The hyperfine ground state of a quantum dot with 174 nuclei

A spin 1/2, S₁, has H = Σ A S₁·I (model values, MHz) with 24 × ¹¹⁵In (I = 9/2, A = 50), 50 × ²⁷Al (I = 5/2, A = 20) and 100 × ⁷¹Ga (I = 3/2, A = 2). Bound the lowest energy E₀.

Bounds are rounded outwards (lower ones down, upper ones up), term by term in the sums for δ and for the coupled state. Errors come from the printed bounds.

E₀ is at least the sum of the minima of H's parts, and for spins a ≤ b a dot product lies between −a(b+1) and ab. Nucleus by nucleus, E₀ ≥ −24×50×(1/2)×(9/2 + 1) − 50×20×(1/2)×(5/2 + 1) − 100×2×(1/2)×(3/2 + 1) = −5300.

Call the groups' total spins S₂ to S₄. A star of bonds has no sign problem, so by Perron–Frobenius the ground state has each at its largest size, K = 24×9/2 = 108 for S₂, 50×5/2 = 125 for S₃ and 100×3/2 = 150 for S₄. Lieb–Mattis gives its total spin, S = |108 + 125 + 150 − 1/2| = 765/2. The collinear state gives E₀ ≤ −(1/2)×(50×108 + 20×125 + 2×150) = −4100, and group by group E₀ ≥ −50×(1/2)×(108 + 1) − 20×(1/2)×(125 + 1) − 2×(1/2)×(150 + 1) = −4136.

Slice the couplings into nested layers, each with one coupling to a sum of spins S(…):
  30 S₁·S₂ ≥ −30×(1/2)×(108 + 1) = −1635
  18 S₁·S(2,3) ≥ −18×(1/2)×(233 + 1) = −2106
  2 S₁·S(2,3,4) ≥ −2×(1/2)×(383 + 1) = −384
So E₀ ≥ −4125.

For spin 1/2 and A > 0 the ground state has every group up and the central spin down, mixed with single flip-flops. Its energy is −ΣAK/2 − δ, where the secular equation reads δ = Σ A²K/(2ΣAK + 2δ − A). Here 2ΣAK = 16400 and A²K = 50²×108 = 270000, 20²×125 = 50000, 2²×150 = 600. The right side falls with δ, so upper and lower bounds alternate, starting from half the largest A:
  δ ≤ 25 gives δ ≥ 270000/16400 + 50000/16430 + 600/16448 ≥ 16.46 + 3.04 + 0.03 = 19.53
  δ ≥ 19.53 gives δ ≤ 270000/16389.06 + 50000/16419.06 + 600/16437.06 ≤ 16.48 + 3.05 + 0.04 = 19.57
So E₀ ≥ −(16400/4 + 19.57) = −4119.57, and E₀ ≤ −4119.53.

From above, couple spins of sizes a and b to c (a ⊗ b → c), step by step. In a coupled state Sᵢ acts as gᵢS(X) (projection theorem), with g = 1 at first. Joining X to Y adds the energy G times the product S(X)·S(Y), where G = Σ A gᵢgⱼ over the bonds between them:
  Align S(2,3) to 233: g = 108/233 for spin 108 and 125/233 for spin 125.
  S₁ with S(2,3), 1/2 ⊗ 233 → 465/2: product (54288.75 − 0.75 − 54522)/2 = −117, G = 50×(108/233) + 20×(125/233) = 7900/233, energy < −3966.95; g scales by (0.75 − 117)/54288.75 = −1/467 and 468/467.
  S(1,2,3) with S₄, 465/2 ⊗ 150 → 765/2: product (146688.75 − 54288.75 − 22650)/2 = 34875, G = 2×(−1/467) = −2/467, energy < −149.35.
So E₀ ≤ −3966.95 − 149.35 = −4116.3, with S = 765/2.

Diagonalizing 4 states certifies −4119.557 ≤ E₀ ≤ −4119.556 MHz. Measured from the upper end, and relative to the 19.556 that it gains below the collinear state, the errors are 6036% for nuclei, 84% for groups, 28% for layers, 0.072% for δ's lower bound on E₀ and 17% for the coupled state. At total Sᶻ = 765/2, ⟨Sᶻ⟩ ≈ −0.498 for S₁, 107.998 for S₂, 125.000 for S₃ and 150.000 for S₄.